Consistent marginals for the spin-1 Ising J₁–J₂ chain with single-ion anisotropy and a field along z

Each site n ∈ ℤ has a spin Sₙ of length 1 (ħ = 1), and

H = Σₙ [−SˣₙSˣₙ₊₁ − SˣₙSˣₙ₊₂ − (Sᶻₙ)² − 2 Sᶻₙ].

Bound the ground-state energy per site, e, by requiring a cluster's density matrix to look translation invariant.

Gaps and percentages come from the printed, rounded numbers, unless stated otherwise.

On S₁…S₄, sharing each term equally among its copies gives

K = −(1/3) (Sˣ₁Sˣ₂ + Sˣ₂Sˣ₃ + Sˣ₃Sˣ₄) − (1/2) (Sˣ₁Sˣ₃ + Sˣ₂Sˣ₄ + Sᶻ₁ + Sᶻ₂ + Sᶻ₃ + Sᶻ₄) − (1/4) [(Sᶻ₁)² + (Sᶻ₂)² + (Sᶻ₃)² + (Sᶻ₄)²],

whose translates add up to H. The sectors of K begin at −3.28314 for even parity of the number of steps down from all spins up and −3.150 for odd. So e ≥ −3.2832 (bounds are verified and rounded outwards). Averaged over translations, the true state has the same reduced density matrix (marginal) on S₁S₂S₃ and S₂S₃S₄, and minimizing ⟨K⟩ under that condition raises the bound to −3.2711. To see what matters, each row below requires one more operator to have the same mean on all its copies in the cluster. Each was picked for its gain and simplicity, from up to 13 tried at that step.

operator | copies' means in the previous optimal density matrix | e ≥ | part of the full gain so far | lost if only this row is dropped (from unrounded values)
Sᶻₙ | 0.812, 0.744, 0.744, 0.812 | −3.2744 | 73% | 18%
(Sᶻₙ)²(Sᶻₙ₊₁)² | 0.736, 0.721, 0.736 | −3.2721 | 92% | 0.3%
(Sˣₙ)² | 0.726, 0.718, 0.718, 0.726 | −3.2715 | 97% | 7%
SʸₙSʸₙ₊₁ | −0.089, −0.080, −0.089 | −3.2712 | 99% | 2%

The multipliers of these conditions add terms that cancel between translates. Rounded, they give the certificate

K′ = −0.34 Sˣ₁Sˣ₂ − 0.32 Sˣ₂Sˣ₃ − 0.34 Sˣ₃Sˣ₄ − 0.5 Sˣ₁Sˣ₃ − 0.5 Sˣ₂Sˣ₄ − 0.24 (Sᶻ₁)² − 0.26 (Sᶻ₂)² − 0.26 (Sᶻ₃)² − 0.24 (Sᶻ₄)² − 0.24 Sᶻ₁ − 0.76 Sᶻ₂ − 0.76 Sᶻ₃ − 0.24 Sᶻ₄ + 0.02 (Sᶻ₁)²(Sᶻ₂)² − 0.06 (Sᶻ₂)²(Sᶻ₃)² + 0.04 (Sᶻ₃)²(Sᶻ₄)² + 0.12 (Sˣ₁)² − 0.12 (Sˣ₂)² − 0.12 (Sˣ₃)² + 0.12 (Sˣ₄)² − 0.04 Sʸ₁Sʸ₂ + 0.08 Sʸ₂Sʸ₃ − 0.04 Sʸ₃Sʸ₄.

The sectors of K′ begin at −3.2715 for even parity and −3.169 for odd. So e ≥ −3.2715. The last row's −3.2712 uses the multipliers before rounding, and the full −3.2711 uses all the conditions, in separate certificates.

Matrix-product states of bond dimension χ give e ≤ −3.197 (χ = 2) and −3.201 (χ = 4 to 32). The best product state found has −3.1778, so the correlation energy is about 0.0232. The table's three lower bounds impose no condition, equal means for the terms of H, and equal marginals. The gap from the third to −3.201 is given relative to the correlation energy.

cluster | states | no condition | terms of H | marginals | gap | time
S₁S₂S₃ | 27 | −3.332 | −3.317 | −3.316 | 496% | 0.02 s
S₁…S₄ | 81 | −3.2832 | −3.272 | −3.2711 | 302% | 0.04 s
S₁…S₅ | 243 | −3.273 | −3.242 | −3.239 | 164% | 1 s

Hence −3.239 ≤ e ≤ −3.201. The lower bound comes from the marginals on S₁…S₅, by a separate certificate that is not printed. On S₁…S₅, operators outside H close 7% of the gap left at −3.242.

uncertified mean | optimum on 4 spins | on 5 | trial state
SˣₙSˣₙ₊₁ | 0.425 | 0.447 | 0.509
SˣₙSˣₙ₊₂ | 0.453 | 0.447 | 0.503
(Sᶻₙ)² | 0.835 | 0.820 | 0.777
Sᶻₙ | 0.779 | 0.762 | 0.706
(Sᶻₙ)²(Sᶻₙ₊₁)² | 0.727 | 0.700 | 0.619
(Sˣₙ)² | 0.721 | 0.730 | 0.765
SʸₙSʸₙ₊₁ | −0.084 | −0.074 | −0.045

The optimum has entropy under 0.01 bits on S₁…S₄ but 0.68 on S₁S₂S₃, a drop that no translation-invariant state can have. On S₁…S₅ the drop is 0.72 bits.

With coefficient g on O = Sᶻₙ, equal marginals within S₁…S₄ and freshly optimized trial states with χ ≤ 16 give:

g | e ≥ | e ≤ | product state | gap | ⟨O⟩ at the optimum | in the trial state
−0.5 | −2.57290 | −2.57164 | −2.57144 | 630% | 0.165 | 0.162
−1 | −2.7000 | −2.6937 | −2.6922 | 420% | 0.349 | 0.328
−2 | −3.2711 | −3.201 | −3.1778 | 302% | 0.779 | 0.706
−3 | −4.148 | −4.091 | −4.000 | 63% | 0.934 | 0.960
−4 | −5.103 | −5.064 | −5.000 | 61% | 0.969 | 0.982